Gap between bands −2 and −1 in the continuum model of graphene twisted by 2°, with a sublattice mass

Write wave vectors in the basis of two unit moiré reciprocal vectors, the second 60° anticlockwise of the first, so that G has integer entries and K = (1/3, 1/3). In one valley and in meV, layer 1 has 600 σ·p + 15 σz with p = k + G + K, and layer 2 has 600 σ·p + 10 σz with p = k + G − K. Tunnelling from 2 to 1 is T = Σ (120 σ·n) exp(iq·r), over q = (−1/3, −1/3), (2/3, −1/3), (−1/3, 2/3), where n is q's direction turned anticlockwise by 90°. Number the bands in order as …, −1, 1, …, continuing from the bare cones. Bound Δ = min E₋₁(k) − max E₋₂(k).

Bounds, including those on ‖W‖ and |k| below, are rounded outwards (lower ones down, upper ones up). Percentages and bounds on Δ come from the printed numbers.

T has two off-diagonal entries, each 120 times a sum of three phases. So W, which is all of H but the kinetic term, has ‖W‖ ≤ 3×120 + 15 = 375.

H has no lowest level, so a truncated matrix A gives no bound by itself. In the window |E| < 370, and for |k| ≤ 0.578, an omitted wave keeps a margin d = 600(|G ± K| − 0.578) − 375 − 370. If every d is positive, the omitted block of H − E has an inverse between ±1/d, even while W is being switched on. So by the Schur complement, with N states kept, bands −2 and −1 lie between levels N/2 − 1 and N/2 of A − R and the same levels of A + R, where R = Σ W|p⟩⟨p|W/d over the omitted states. A bound counts only if it falls inside the window. Where a coarse search puts the edges:

states | least d | E₋₂ at Γ, in A | certified | E₋₁ at Γ, in A | certified
24 | 600(√(7/3) − 0.578) − 745 ≈ −175 | −242.1 | no bound | −124.7 | no bound
48 | 600(√(13/3) − 0.578) − 745 ≈ 157 | −242.06 | [−242.13, −241.98] | −124.62 | [−124.69, −124.54]
108 | 600(√(25/3) − 0.578) − 745 ≈ 640 | −242.07 | [−242.07, −242.06] | −124.63 | [−124.63, −124.62]

In A, E₋₁ is too low with 24 states. Threefold rotations leave 1/3 of the zone, a polygon with corners Γ = (0, 0), M′ = (1/2, −1/2), M = (0, 1/2), K′ = (2/3, −1/3) and K = (1/3, 1/3).

k | bare cones | E₋₂ | E₋₁
Γ | −346, −346 | [−243, −242] | [−125, −124]
M′ | −173, −173 | [−255, −254] | [−58, −57]
K | −346, 0 | [−314, −313] | [−12, −11]
K′ | −346, 0 | [−313, −312] | [−14, −13]

A is affine in k. On a triangle, the top Ritz value of A + R in the centre's states up to band −2 is convex, and so greatest at a corner. Six triangles give E₋₂ ≤ −196:

corners | top Ritz value there
Γ, M, (1/6, 1/6) | −196, −217, −252
Γ, (1/3, −1/6), K | −196, −224, −245
Γ, M′, (1/3, −1/6) | −196, −217, −252
(1/6, 1/6), M, K | −246, −231, −304
(1/3, −1/6), M′, K′ | −246, −231, −304
(1/3, −1/6), K′, K | −238, −277, −212

For E₋₁, add to A − R a large multiple of the projector on the centre's states up to band −2. By its rank, the least eigenvalue is still at most the level that bounds E₋₁. That is concave, and so least at a corner. Six triangles give E₋₁ ≥ −167:

corners | least eigenvalue there
Γ, M, (1/6, 1/6) | −167, −82, −85
Γ, (1/3, −1/6), K | −167, −114, −82
Γ, M′, (1/3, −1/6) | −167, −82, −85
(1/6, 1/6), M, K | −87, −79, −24
(1/3, −1/6), M′, K′ | −87, −79, −26
(1/3, −1/6), K′, K | −92, −54, −111

Conversely, E₋₂ ≥ −242.068 at Γ and E₋₁ ≤ −124.626 there too, so Δ ≤ 117.442. The slack is the distance to that, as a share of its size. Now bisect the worst cell repeatedly, each half keeping its parent's bound if that is better.

triangles | max E₋₂ ≤ | min E₋₁ ≥ | Δ ≥ | slack | time
6 + 6 | −196 | −167 | 29 | 75% | 0.2 s
24 + 24 | −231 | −128 | 103 | 12% | 1.0 s
100 + 100 | −241.982 | −124.627 | 117.355 | 0.074% | 4.3 s

So 117.355 ≤ Δ ≤ 117.442 meV. Discarding the cells whose bounds rule them out puts the minimum within 0.00015 of Γ, up to symmetry.